The hyperfine ground state of a trapped electron with 64 nuclei

A spin 1/2, S₁, has H = Σ A S₁·I (model values, MHz) with 6 × ³⁹K (I = 3/2, A = 50), 6 × ³⁵Cl (I = 3/2, A = 30), 8 × ¹⁹F (I = 1/2, A = 12), 8 × ³⁹K (I = 3/2, A = 10), 12 × ²³Na (I = 3/2, A = 8) and 24 × ¹⁹F (I = 1/2, A = 4). Bound the lowest energy E₀.

Bounds are rounded outwards (lower ones down, upper ones up), term by term in the sums for δ. Errors come from the printed bounds.

E₀ is at least the sum of the minima of H's parts, and for spins a ≤ b a dot product lies between −a(b+1) and ab. Nucleus by nucleus, E₀ ≥ −6×50×(1/2)×(3/2 + 1) − 6×30×(1/2)×(3/2 + 1) − 8×12×(1/2)×(1/2 + 1) − 8×10×(1/2)×(3/2 + 1) − 12×8×(1/2)×(3/2 + 1) − 24×4×(1/2)×(1/2 + 1) = −964.

Call the groups' total spins S₂ to S₇. A star of bonds has no sign problem, so by Perron–Frobenius the ground state has each at its largest size, K = 6×3/2 = 9 for S₂, 6×3/2 = 9 for S₃, 8×1/2 = 4 for S₄, 8×3/2 = 12 for S₅, 12×3/2 = 18 for S₆ and 24×1/2 = 12 for S₇. Lieb–Mattis gives its total spin, S = |9 + 9 + 4 + 12 + 18 + 12 − 1/2| = 127/2. The collinear state gives E₀ ≤ −(1/2)×(50×9 + 30×9 + 12×4 + 10×12 + 8×18 + 4×12) = −540, and group by group E₀ ≥ −50×(1/2)×(9 + 1) − 30×(1/2)×(9 + 1) − 12×(1/2)×(4 + 1) − 10×(1/2)×(12 + 1) − 8×(1/2)×(18 + 1) − 4×(1/2)×(12 + 1) = −597.

Slice the couplings into nested layers, each with one coupling to a sum of spins S(…):
  20 S₁·S₂ ≥ −20×(1/2)×(9 + 1) = −100
  18 S₁·S(2,3) ≥ −18×(1/2)×(18 + 1) = −171
  2 S₁·S(2,3,4) ≥ −2×(1/2)×(22 + 1) = −23
  2 S₁·S(2,3,4,5) ≥ −2×(1/2)×(34 + 1) = −35
  4 S₁·S(2…6) ≥ −4×(1/2)×(52 + 1) = −106
  4 S₁·S(2…7) ≥ −4×(1/2)×(64 + 1) = −130
So E₀ ≥ −565.

For spin 1/2 and A > 0 the ground state has every group up and the central spin down, mixed with single flip-flops. Its energy is −ΣAK/2 − δ, where the secular equation reads δ = Σ A²K/(2ΣAK + 2δ − A). Here 2ΣAK = 2160 and A²K = 50²×9 = 22500, 30²×9 = 8100, 12²×4 = 576, 10²×12 = 1200, 8²×18 = 1152, 4²×12 = 192. The right side falls with δ, so upper and lower bounds alternate, starting from half the largest A:
  δ ≤ 25 gives δ ≥ 22500/2160 + 8100/2180 + 576/2198 + 1200/2200 + 1152/2202 + 192/2206 ≥ 10.41 + 3.71 + 0.26 + 0.54 + 0.52 + 0.08 = 15.52
  δ ≥ 15.52 gives δ ≤ 22500/2141.04 + 8100/2161.04 + 576/2179.04 + 1200/2181.04 + 1152/2183.04 + 192/2187.04 ≤ 10.51 + 3.75 + 0.27 + 0.56 + 0.53 + 0.09 = 15.71
  δ ≤ 15.71 gives δ ≥ 22500/2141.42 + 8100/2161.42 + 576/2179.42 + 1200/2181.42 + 1152/2183.42 + 192/2187.42 ≥ 10.507 + 3.747 + 0.264 + 0.55 + 0.527 + 0.087 = 15.682
  δ ≥ 15.682 gives δ ≤ 22500/2141.364 + 8100/2161.364 + 576/2179.364 + 1200/2181.364 + 1152/2183.364 + 192/2187.364 ≤ 10.508 + 3.748 + 0.265 + 0.551 + 0.528 + 0.088 = 15.688
So E₀ ≥ −(2160/4 + 15.688) = −555.688, and E₀ ≤ −555.682.

From above, couple spins of sizes a and b to c (a ⊗ b → c), step by step. In a coupled state Sᵢ acts as gᵢS(X) (projection theorem), with g = 1 at first. Joining X to Y adds the energy G times the product S(X)·S(Y), where G = Σ A gᵢgⱼ over the bonds between them:
  Align S(2,3,4) to 22: g = 2/11 for spin 4 and 9/22 for spin 9.
  Align S(5,6,7) to 42: g = 2/7 for spin 12 and 3/7 for spin 18.
  S₁ with S(2,3,4), 1/2 ⊗ 22 → 43/2: product (483.75 − 0.75 − 506)/2 = −11.5, G = 50×(9/22) + 30×(9/22) + 12×(2/11) = 384/11, energy −4416/11; g scales by (0.75 − 11.5)/483.75 = −1/45 and 46/45.
  S(1,2,3,4) with S(5,6,7), 43/2 ⊗ 42 → 127/2: product (4095.75 − 483.75 − 1806)/2 = 903, G = 10×(−1/45)×(2/7) + 8×(−1/45)×(3/7) + 4×(−1/45)×(2/7) = −52/315, energy −2236/15.
So E₀ ≤ −4416/11 − 2236/15 < −550.52, with S = 127/2.

Diagonalizing 7 states certifies −555.6848 ≤ E₀ ≤ −555.6847 MHz. Measured from the upper end, and relative to the 15.6847 that it gains below the collinear state, the errors are 2603% for nuclei, 263% for groups, 59% for layers, 0.021% for δ's lower bound on E₀ and 33% for the coupled state. At total Sᶻ = 127/2, ⟨Sᶻ⟩ ≈ −0.486 for S₁, 8.990 for S₂, 8.997 for S₃, 4.000 for S₄, 11.999 for S₅, 18.000 for S₆ and 12.000 for S₇.